The ground state's angular momentum in a quantum ring in a non-uniform field

The Hamiltonian H = (−i∇ − A)² acts on the continuum ring 1/2 < r < 1, with ∂ψ/∂r = 0 at r = 1/2 and ψ = 0 at r = 1. The field is B = 10 + 12r², in the hole too, plus a line of 0.5 flux quanta at the centre, so A_φ = 0.5/r + 5r + 3r³. Which angular factor e^(imφ) has the lowest level E, and what is E?

Bounds are rounded outwards (lower ones down, upper ones up). Gaps come from the printed numbers.

The enclosed flux is Φ = 0.5 + 5r² + 3r⁴ quanta, and sector m has the potential (m − Φ)²/r². Since 1.9375 ≤ Φ ≤ 8.5, any m < 1 or m > 9 has a higher potential everywhere than the nearer of those two, and can't be lowest. Put r = 1/2 + ½x and call the radial function f(x). For f > 0 obeying the boundary conditions, a sector's lowest level lies within the range of Hf/f (Barta). When its numerator and denominator are expanded in x^j(1 − x)^(n − j), with n the larger degree, Hf/f is a weighted mean of the ratios of their coefficients. Numerical solutions suggest separating the sectors at 16.6.

m = 3: Hf = [−(256 + 512x + 256x²)f″ − (256 + 256x)f′ + (289 − 1768x + 1412x² + 3544x³ + 2590x⁴ + 1224x⁵ + 372x⁶ + 72x⁷ + 9x⁸)f]/(64 + 128x + 64x²), with f′(0) = 0.
  f = (1 − x)(7 + 7x − 3x² − 9x³ + 6x⁴), f′ = −20x − 18x² + 60x³ − 30x⁴,
  Hf/f = (7143 + 19343x + 13537x² − 8685x³ + 17948x⁴ − 7250x⁵ − 20022x⁶ − 2610x⁷ + 3975x⁸ + 3843x⁹ + 1557x¹⁰ + 351x¹¹ + 54x¹²)/(448 + 1344x + 1152x² − 512x³ − 960x⁴ + 192x⁵ + 384x⁶).
The ratios are 7143/448 ≈ 15.94, 105059/6720 ≈ 15.63, 697748/45504 ≈ 15.33, 2762010/183488 ≈ 15.05, 7276328/489792 ≈ 14.86, 13488560/910656 ≈ 14.81, 18081600/1208640 ≈ 14.96, 17640832/1154112 ≈ 15.29, 12360640/787968 ≈ 15.69, 6002496/376192 ≈ 15.96, 1892608/119808 ≈ 15.80, 346240/23040 ≈ 15.03, 29184/2048 ≈ 14.25, all below 16.6.

m = 1: Hf = [−(256 + 512x + 256x²)f″ − (256 + 256x)f′ + (225 + 1560x + 3844x² + 4312x³ + 2782x⁴ + 1224x⁵ + 372x⁶ + 72x⁷ + 9x⁸)f]/(64 + 128x + 64x²).
  f = (1 − x)(3 + 3x − 2x²), f′ = −10x + 6x²,
  Hf/f = (3235 + 12523x + 20370x² + 21348x³ + 13594x⁴ + 3394x⁵ − 776x⁶ − 1116x⁷ − 501x⁸ − 117x⁹ − 18x¹⁰)/(192 + 576x + 448x² − 64x³ − 128x⁴).
The ratios are 3235/192 ≈ 16.85, 44873/2496 ≈ 17.98, 278652/14272 ≈ 19.52, 1023336/47296 ≈ 21.64, 2464672/100672 ≈ 24.48, 4067104/143936 ≈ 28.26, 4650432/140096 ≈ 33.19, 3629632/91712 ≈ 39.58, 1844416/38656 ≈ 47.71, 548416/9472 ≈ 57.90, 71936/1024 ≈ 70.25, all above 16.6.

m = 2: Hf = [−(256 + 512x + 256x²)f″ − (256 + 256x)f′ + (1 − 104x + 2628x² + 3928x³ + 2686x⁴ + 1224x⁵ + 372x⁶ + 72x⁷ + 9x⁸)f]/(64 + 128x + 64x²).
  f = (1 − x)(4 + 4x − 5x² − x³ + 2x⁴), f′ = −18x + 12x² + 12x³ − 10x⁴,
  Hf/f = (4612 + 11876x + 7019x² + 3191x³ + 622x⁴ − 6836x⁵ − 5718x⁶ + 826x⁷ + 2612x⁸ + 1752x⁹ + 627x¹⁰ + 135x¹¹ + 18x¹²)/(256 + 768x + 448x² − 448x³ − 320x⁴ + 192x⁵ + 128x⁶).
The ratios are 4612/256 ≈ 18.02, 67220/3840 ≈ 17.51, 442047/25792 ≈ 17.14, 1741201/102592 ≈ 16.97, 4587676/269248 ≈ 17.04, 8527080/491456 ≈ 17.35, 11454080/640320 ≈ 17.89, 11168064/600896 ≈ 18.59, 7803328/404032 ≈ 19.31, 3786176/190528 ≈ 19.87, 1206208/60160 ≈ 20.05, 228928/11520 ≈ 19.87, 20736/1024 ≈ 20.25, all above 16.6.

m = 4: Hf = [−(256 + 512x + 256x²)f″ − (256 + 256x)f′ + (1089 − 3432x + 196x² + 3160x³ + 2494x⁴ + 1224x⁵ + 372x⁶ + 72x⁷ + 9x⁸)f]/(64 + 128x + 64x²).
  f = (1 − x)(14 + 14x + 13x² − 39x³ + 18x⁴), f′ = −2x − 156x² + 228x³ − 90x⁴,
  Hf/f = (15758 + 49118x + 76373x² − 129191x³ + 119954x⁴ + 23712x⁵ − 64946x⁶ − 18258x⁷ + 3126x⁸ + 8586x⁹ + 4005x¹⁰ + 945x¹¹ + 162x¹²)/(896 + 2688x + 3520x² + 64x³ − 3008x⁴ − 192x⁵ + 1152x⁶).
The ratios are 15758/896 ≈ 17.59, 238214/13440 ≈ 17.72, 1656699/92224 ≈ 17.96, 6802789/380224 ≈ 17.89, 18298700/1043008 ≈ 17.54, 34186504/1997120 ≈ 17.12, 45898944/2729920 ≈ 16.81, 44948224/2681024 ≈ 16.77, 31933760/1877824 ≈ 17.01, 15970880/916288 ≈ 17.43, 5275840/296704 ≈ 17.78, 1022272/57600 ≈ 17.75, 89344/5120 ≈ 17.45, all above 16.6.

m = 5: Hf = [−(256 + 512x + 256x²)f″ − (256 + 256x)f′ + (2401 − 5096x − 1020x² + 2776x³ + 2398x⁴ + 1224x⁵ + 372x⁶ + 72x⁷ + 9x⁸)f]/(64 + 128x + 64x²).
  f = (1 − x)(2 + 2x + 3x² − 3x³), f′ = 2x − 18x² + 12x³,
  Hf/f = (4290 + 1778x + 14939x² − 6691x³ + 22576x⁴ + 18632x⁵ + 2058x⁶ − 2634x⁷ − 2394x⁸ − 882x⁹ − 189x¹⁰ − 27x¹¹)/(128 + 384x + 576x² + 320x³ − 192x⁴ − 192x⁵).
The ratios are 4290/128 ≈ 33.52, 48968/1792 ≈ 27.33, 268669/11456 ≈ 23.45, 915620/43904 ≈ 20.86, 2135912/111424 ≈ 19.17, 3599552/195584 ≈ 18.40, 4525600/241216 ≈ 18.76, 4280320/208256 ≈ 20.55, 2971840/122944 ≈ 24.17, 1416704/47104 ≈ 30.08, 406336/10496 ≈ 38.71, 51456/1024 ≈ 50.25, all above 16.6.

m = 6: Hf = [−(256 + 512x + 256x²)f″ − (256 + 256x)f′ + (4225 − 6760x − 2236x² + 2392x³ + 2302x⁴ + 1224x⁵ + 372x⁶ + 72x⁷ + 9x⁸)f]/(64 + 128x + 64x²).
  f = (1 − x)(2 + 2x + 3x² − 3x³), f′ = 2x − 18x² + 12x³,
  Hf/f = (7938 + 2098x + 14651x² − 20355x³ + 22960x⁴ + 20936x⁵ + 2922x⁶ − 2346x⁷ − 2394x⁸ − 882x⁹ − 189x¹⁰ − 27x¹¹)/(128 + 384x + 576x² + 320x³ − 192x⁴ − 192x⁵).
The ratios are 7938/128 ≈ 62.02, 89416/1792 ≈ 49.90, 472221/11456 ≈ 41.22, 1515684/43904 ≈ 34.52, 3258856/111424 ≈ 29.25, 4950336/195584 ≈ 25.31, 5512896/241216 ≈ 22.85, 4611200/208256 ≈ 22.14, 2892096/122944 ≈ 23.52, 1291776/47104 ≈ 27.42, 359744/10496 ≈ 34.27, 45312/1024 ≈ 44.25, all above 16.6.

m = 7: Hf = [−(256 + 512x + 256x²)f″ − (256 + 256x)f′ + (6561 − 8424x − 3452x² + 2008x³ + 2206x⁴ + 1224x⁵ + 372x⁶ + 72x⁷ + 9x⁸)f]/(64 + 128x + 64x²).
  f = (1 − x)(2 + 2x + 3x² − 3x³), f′ = 2x − 18x² + 12x³,
  Hf/f = (12610 + 3442x + 15899x² − 35555x³ + 23344x⁴ + 23240x⁵ + 3786x⁶ − 2058x⁷ − 2394x⁸ − 882x⁹ − 189x¹⁰ − 27x¹¹)/(128 + 384x + 576x² + 320x³ − 192x⁴ − 192x⁵).
The ratios are 12610/128 ≈ 98.52, 142152/1792 ≈ 79.33, 743869/11456 ≈ 64.93, 2343076/43904 ≈ 53.37, 4885608/111424 ≈ 43.85, 7075264/195584 ≈ 36.18, 7338848/241216 ≈ 30.42, 5581056/208256 ≈ 26.80, 3147200/122944 ≈ 25.60, 1281536/47104 ≈ 27.21, 336192/10496 ≈ 32.03, 41216/1024 ≈ 40.25, all above 16.6.

m = 8: Hf = [−(256 + 512x + 256x²)f″ − (256 + 256x)f′ + (9409 − 10088x − 4668x² + 1624x³ + 2110x⁴ + 1224x⁵ + 372x⁶ + 72x⁷ + 9x⁸)f]/(64 + 128x + 64x²).
  f = (1 − x)(2 + 2x + 3x² − 3x³), f′ = 2x − 18x² + 12x³,
  Hf/f = (18306 + 5810x + 18683x² − 52291x³ + 23728x⁴ + 25544x⁵ + 4650x⁶ − 1770x⁷ − 2394x⁸ − 882x⁹ − 189x¹⁰ − 27x¹¹)/(128 + 384x + 576x² + 320x³ − 192x⁴ − 192x⁵).
The ratios are 18306/128 ≈ 143.02, 207176/1792 ≈ 115.61, 1083613/11456 ≈ 94.59, 3397796/43904 ≈ 77.39, 7016168/111424 ≈ 62.97, 9974336/195584 ≈ 51.00, 10003456/241216 ≈ 41.47, 7189888/208256 ≈ 34.52, 3737152/122944 ≈ 30.40, 1385984/47104 ≈ 29.42, 335680/10496 ≈ 31.98, 39168/1024 ≈ 38.25, all above 16.6.

m = 9: Hf = [−(256 + 512x + 256x²)f″ − (256 + 256x)f′ + (12769 − 11752x − 5884x² + 1240x³ + 2014x⁴ + 1224x⁵ + 372x⁶ + 72x⁷ + 9x⁸)f]/(64 + 128x + 64x²).
  f = (1 − x)(1 + x + 8x² − 6x³), f′ = 14x − 42x² + 24x³,
  Hf/f = (9185 + 8185x + 119844x² − 150698x³ + 26694x⁴ + 48462x⁵ + 10268x⁶ − 1848x⁷ − 4287x⁸ − 1647x⁹ − 360x¹⁰ − 54x¹¹)/(64 + 192x + 704x² + 704x³ − 256x⁴ − 384x⁵).
The ratios are 9185/64 ≈ 143.52, 109220/896 ≈ 121.90, 706869/6144 ≈ 115.05, 2811748/26240 ≈ 107.16, 7148744/74880 ≈ 95.47, 12044992/146560 ≈ 82.18, 13828960/198400 ≈ 69.70, 11012096/184704 ≈ 59.62, 6120064/115520 ≈ 52.98, 2332928/46080 ≈ 50.63, 560960/10496 ≈ 53.45, 63744/1024 ≈ 62.25, all above 16.6.

So the ground state has m = 3. Polynomials fitted to flatten Hf/f about the numerical energies, checked exactly, for it and for m = 4, which lies about 2.14 higher:
degree | E ≥ | E ≤ | m = 4 level ≥ | ≤ | E's gap/splitting | seconds
3 | 12 | 45 | 12 | 35 | 15 | 0.01
4 | 10 | 27 | 11 | 33 | 7.9 | 0.02
6 | 15.18 | 15.43 | 17.20 | 17.67 | 0.12 | 0.03
8 | 15.284 | 15.320 | 17.405 | 17.477 | 0.017 | 0.03
11 | 15.301578 | 15.301651 | 17.44013 | 17.44070 | 3.4e-5 | 0.04
15 | 15.30161383 | 15.30161401 | 17.4404075 | 17.4404092 | 8.4e-8 | 0.07

The candidate sectors' lowest levels are about 25.096 (m = 1), 17.731 (m = 2), 15.302 (m = 3), 17.440 (m = 4), 23.602 (m = 5), 33.086 (m = 6), 45.149 (m = 7), 59.205 (m = 8) and 74.965 (m = 9).

The lowest sector as B is scaled, with the flux line fixed:
factor | m | lower | upper
0.3 | 1 | 13.2739 | 13.2740
0.55 | 2 | 13.6498 | 13.6499
0.85 | 3 | 14.9304 | 14.9305
1 | 3 | 15.3016 | 15.3017
1.1 | 3 | 15.9400 | 15.9401